Entropy of a sixteen-vertex model on the square lattice

Each edge of the infinite square lattice is empty (0) or carries a bond (1). A vertex has Boltzmann weight 1 with no bond, one bond, two bonds in line or four bonds; and is otherwise forbidden. Bound κ = lim Z^(1/N), where Z sums these weights on a rectangle of N vertices, with the outgoing edges free. The entropy per vertex is ln κ.

Bounds are rounded outwards (lower ones down, upper ones up). Gaps and percentages come from the printed numbers.

Let λₙ and μₙ be the growth factors of Z per row on an open strip and on a cylinder, with rows of n vertices. Building Z column by column instead uses a matrix S that is symmetric, because the weights are mirror symmetric. Rayleigh's principle for S, with half of a strip as trial vector, gives κ^(n−m) ≥ λₙ/λₘ for even m < n, and tr Sⁿ gives κⁿ ≤ μₙ for even n (Calkin–Wilf).

Each growth factor is the top eigenvalue of a transfer matrix T, in which a row stands for the n edges that lead to the next. Rows equivalent under spatial symmetry form one class. Entry (i, j) sums the weights of all rows of class j that can follow one of class i. Rows that are forbidden, or that nothing can follow, are left out.

With no vertices a row is one free edge, so λ₀ = 2.
Strip of 1, on 0, 1: T = [4 1; 1 2], so λ₁ = 3 + √2 ≈ 4.4142.
Strip of 2, on 00, 01, 11: T = [8 4 1; 2 5 1; 1 2 2] has the characteristic factor x³ − 15x² + 55x − 51, so λ₂ ≈ 10.018.
Cylinder of 2, joined both ways round, on 00, 01, 11: T = [4 2 1; 1 3 1; 1 2 2] has the characteristic factor x² − 8x + 13, so μ₂ = 4 + √3 ≈ 5.7321.
Strip of 3, on 000, 001, 010, 011, 101, 111: T = [16 8 4 4 1 1; 4 9 2 3 2 1; 4 4 8 4 1 1; 2 3 2 5 1 1; 1 4 1 2 4 1; 1 2 1 2 1 2] maps (54, 24, 26, 14, 11, 8) to (1235, 556, 595, 321, 256, 183), so 1235/54 ≤ λ₃ ≤ 256/11. Numerically, λ₃ ≈ 22.951.
Cylinder of 3, on 000, 001, 011, 111: T = [8 6 3 1; 2 6 3 1; 1 3 4 1; 1 3 3 2] has the characteristic factor x³ − 19x² + 90x − 108, so μ₃ ≈ 12.484.
Strip of 4, on 0000, 0001, 0010, 0011, 0101, 0110, 0111, 1001, 1011, 1111: T = [32 16 16 8 4 4 4 2 2 1; 8 18 6 5 5 2 3 4 3 1; 8 6 20 6 6 4 4 1 2 1; 4 5 6 9 3 2 3 1 3 1; 2 5 6 3 9 2 3 2 3 1; 4 4 8 4 4 8 4 1 2 1; 2 3 4 3 3 2 5 1 2 1; 2 8 2 2 4 1 2 8 4 1; 1 3 2 3 3 1 2 2 5 1; 1 2 2 2 2 1 2 1 2 2] maps (48, 22, 24, 13, 11, 14, 8, 10, 6, 5) to (2545, 1159, 1255, 681, 583, 739, 425, 529, 319, 250), so 250/5 ≤ λ₄ ≤ 319/6. Numerically, λ₄ ≈ 52.753.
Cylinder of 4, on 0000, 0001, 0011, 0101, 0111, 1111: T = [16 16 8 2 4 1; 4 13 6 3 4 1; 2 6 7 2 4 1; 1 6 4 5 4 1; 1 4 4 2 5 1; 1 4 4 2 4 2] maps (51, 26, 16, 14, 11, 11) to (1443, 735, 453, 396, 313, 313), so 735/26 ≤ μ₄ ≤ 313/11. Numerically, μ₄ ≈ 28.300.
Cylinder of 6, on 000000, 000001, 000011, 000101, 000111, 001001, 001011, 001111, 010101, 010111, 011011, 011111, 111111: T = [64 96 48 24 24 12 24 12 2 6 3 6 1; 16 60 28 25 17 12 24 10 3 7 3 6 1; 8 28 29 14 14 6 22 9 2 6 4 6 1; 4 25 14 25 11 9 22 8 5 8 3 6 1; 4 17 14 11 15 5 16 8 2 7 3 6 1; 4 24 12 18 10 18 24 8 4 8 3 6 1; 2 12 11 11 8 6 22 7 3 7 4 6 1; 2 10 9 8 8 4 14 9 2 6 3 6 1; 1 9 6 15 6 6 18 6 9 9 3 6 1; 1 7 6 8 7 4 14 6 3 9 3 6 1; 1 6 8 6 6 3 16 6 2 6 6 6 1; 1 6 6 6 6 3 12 6 2 6 3 7 1; 1 6 6 6 6 3 12 6 2 6 3 6 2], so μ₆ ≈ 149.18.

Each eigenvalue lies between a Rayleigh quotient and the largest ratio (Tv)ᵢ/vᵢ of a positive vector (Collatz–Wielandt), and what follows uses those enclosures unrounded, or the exact values. The table skips some odd n, takes the best m, and gives the least gap so far in ln κ over the entropy, Δ ≈ 0.834 per vertex.
n | m | κ ≥ | κ ≤ | gap/Δ | time
1 | 0 | 2.2071 | – | – | <0.01 s
2 | 0 | 2.2380 | 2.3942 | 8.1% | <0.01 s
3 | 2 | 2.2909 | – | 5.3% | <0.01 s
4 | 2 | 2.2947 | 2.3065 | 0.62% | <0.01 s
5 | 4 | 2.3011 | – | 0.28% | <0.01 s
6 | 4 | 2.3016 | 2.3030 | 0.073% | <0.01 s
8 | 6 | 2.30256 | 2.30272 | 0.0083% | <0.01 s
10 | 8 | 2.302682 | 2.302701 | 0.00099% | <0.01 s
12 | 10 | 2.3026966 | 2.3026990 | 0.00012% | 0.02 s
14 | 12 | 2.30269854 | 2.30269884 | 1.6×10⁻⁵% | 0.1 s
16 | 14 | 2.302698788 | 2.302698826 | 2.0×10⁻⁶% | 0.5 s

In ln κ, the row n = 4 lies 0.42% of Δ below the best lower bound and 0.20% above the best upper one, whereas the naive λ₄^(1/4) = 2.695 lies 19% above the upper.

Altogether 0.834081821 ≤ ln κ ≤ 0.834081838. Averaging each vertex weight independently, like Pauling, gives κ ≈ 4 × 8/16 = 2.0000, whose logarithm lies 17% of Δ below the lower bound.